Free energy of a sixteen-vertex model on the square lattice

Each edge of the infinite square lattice is empty (0) or carries a bond (1). A vertex has Boltzmann weight 1 with no bond, one bond or four bonds; 2 with two bonds at a right angle; and is otherwise forbidden. Bound κ = lim Z^(1/N), where Z sums these weights on a rectangle of N vertices, with the outgoing edges free. The free energy per vertex is −kT ln κ.

Bounds are rounded outwards (lower ones down, upper ones up). Gaps and percentages come from the printed numbers.

Let λₙ and μₙ be the growth factors of Z per row on an open strip and on a cylinder, with rows of n vertices. Building Z column by column instead uses a matrix S that is symmetric, because the weights are mirror symmetric. Rayleigh's principle for S, with half of a strip as trial vector, gives κ^(n−m) ≥ λₙ/λₘ for even m < n, and tr Sⁿ gives κⁿ ≤ μₙ for even n (Calkin–Wilf).

Each growth factor is the top eigenvalue of a transfer matrix T, in which a row stands for the n edges that lead to the next. Rows equivalent under spatial symmetry form one class. Entry (i, j) sums the weights of all rows of class j that can follow one of class i. Rows that are forbidden, or that nothing can follow, are left out.

With no vertices a row is one free edge, so λ₀ = 2.
Strip of 1, on 0, 1: T = [3 5; 5 1], so λ₁ = 2 + √26 ≈ 7.0990.
Strip of 2, on 00, 01, 11: T = [5 16 13; 8 14 2; 13 4 1] has the characteristic factor x³ − 20x² − 216x + 1632, so λ₂ ≈ 25.906.
Cylinder of 2, joined both ways round, on 00, 01, 11: T = [3 10 9; 5 9 0; 9 0 1] has the characteristic factor x³ − 13x² − 92x + 752, so μ₂ ≈ 15.811.
Strip of 3, on 000, 001, 010, 011, 101, 111: T = [8 26 12 40 21 33; 13 23 20 37 3 6; 12 40 1 4 33 4; 20 37 2 5 6 2; 21 6 33 12 0 0; 33 12 4 4 0 1] maps (48, 38, 36, 30, 30, 25) to (4459, 3568, 3342, 2818, 2784, 2329), so 2784/30 ≤ λ₃ ≤ 2818/30. Numerically, λ₃ ≈ 93.383.
Cylinder of 3, on 000, 001, 011, 111: T = [4 18 27 13; 6 19 17 4; 9 17 8 0; 13 12 0 1] has the characteristic factor x³ − 32x² − 566x + 4168, so μ₃ ≈ 42.924.
Strip of 4, on 0000, 0001, 0010, 0011, 0101, 0110, 0111, 1001, 1011, 1111: T = [13 42 40 66 64 32 104 34 106 85; 21 37 65 59 57 52 93 5 17 14; 20 65 34 56 55 4 14 53 91 12; 33 59 56 87 14 8 16 10 17 6; 32 57 55 14 85 6 12 7 14 0; 32 104 8 16 12 1 4 85 24 4; 52 93 14 16 12 2 5 14 6 2; 34 10 106 20 14 85 28 1 4 4; 53 17 91 17 14 12 6 2 4 0; 85 28 24 12 0 4 4 4 0 1] maps (46, 36, 35, 29, 27, 28, 23, 29, 23, 19) to (15479, 12220, 11851, 9890, 9119, 9497, 7771, 9813, 7730, 6445), so 7730/23 ≤ λ₄ ≤ 9890/29. Numerically, λ₄ ≈ 338.44.
Cylinder of 4, on 0000, 0001, 0011, 0101, 0111, 1111: T = [7 44 72 34 116 49; 11 54 62 30 57 4; 18 62 58 4 12 4; 17 60 8 49 8 0; 29 57 12 4 8 0; 49 16 16 0 0 1] maps (15, 11, 9, 8, 7, 6) to (2615, 1980, 1614, 1435, 1258, 1061), so 2615/15 ≤ μ₄ ≤ 1980/11. Numerically, μ₄ ≈ 178.77.

Each eigenvalue lies between a Rayleigh quotient and the largest ratio (Tv)ᵢ/vᵢ of a positive vector (Collatz–Wielandt), and what follows uses those enclosures unrounded, or the exact values. The table skips some odd n, takes the best m, and gives the least gap so far in ln κ over the estimated entropy, Δ ≈ 0.923 per vertex.
n | m | κ ≥ | κ ≤ | gap/Δ | time
1 | 0 | 3.5495 | – | – | <0.01 s
2 | 0 | 3.5990 | 3.9763 | 11% | <0.01 s
3 | 2 | 3.6046 | – | 11% | <0.01 s
4 | 2 | 3.6144 | 3.6566 | 1.3% | <0.01 s
5 | 4 | 3.6155 | – | 1.2% | <0.01 s
6 | 4 | 3.6174 | 3.6237 | 0.19% | <0.01 s
8 | 6 | 3.61809 | 3.61909 | 0.030% | <0.01 s
10 | 8 | 3.61820 | 3.61839 | 0.0057% | 0.01 s
12 | 10 | 3.618231 | 3.618263 | 0.00096% | 0.04 s
14 | 12 | 3.6182359 | 3.6182417 | 0.00017% | 0.2 s
16 | 14 | 3.6182368 | 3.6182379 | 3.3×10⁻⁵% | 0.7 s

Parity matters here: λ₂/λ₁ = 3.649 exceeds κ and μ₃^(1/3) = 3.501 is below κ. In ln κ, the row n = 4 lies 0.11% of Δ below the best lower bound and 1.1% above the best upper one, whereas the naive λ₄^(1/4) = 4.289 lies 18% above the upper.

Altogether 1.28598683 ≤ ln κ ≤ 1.28598714. Averaging each vertex weight independently, like Pauling, gives κ ≈ 4 × 14/16 = 3.5000, whose logarithm lies 3.6% of Δ below the lower bound.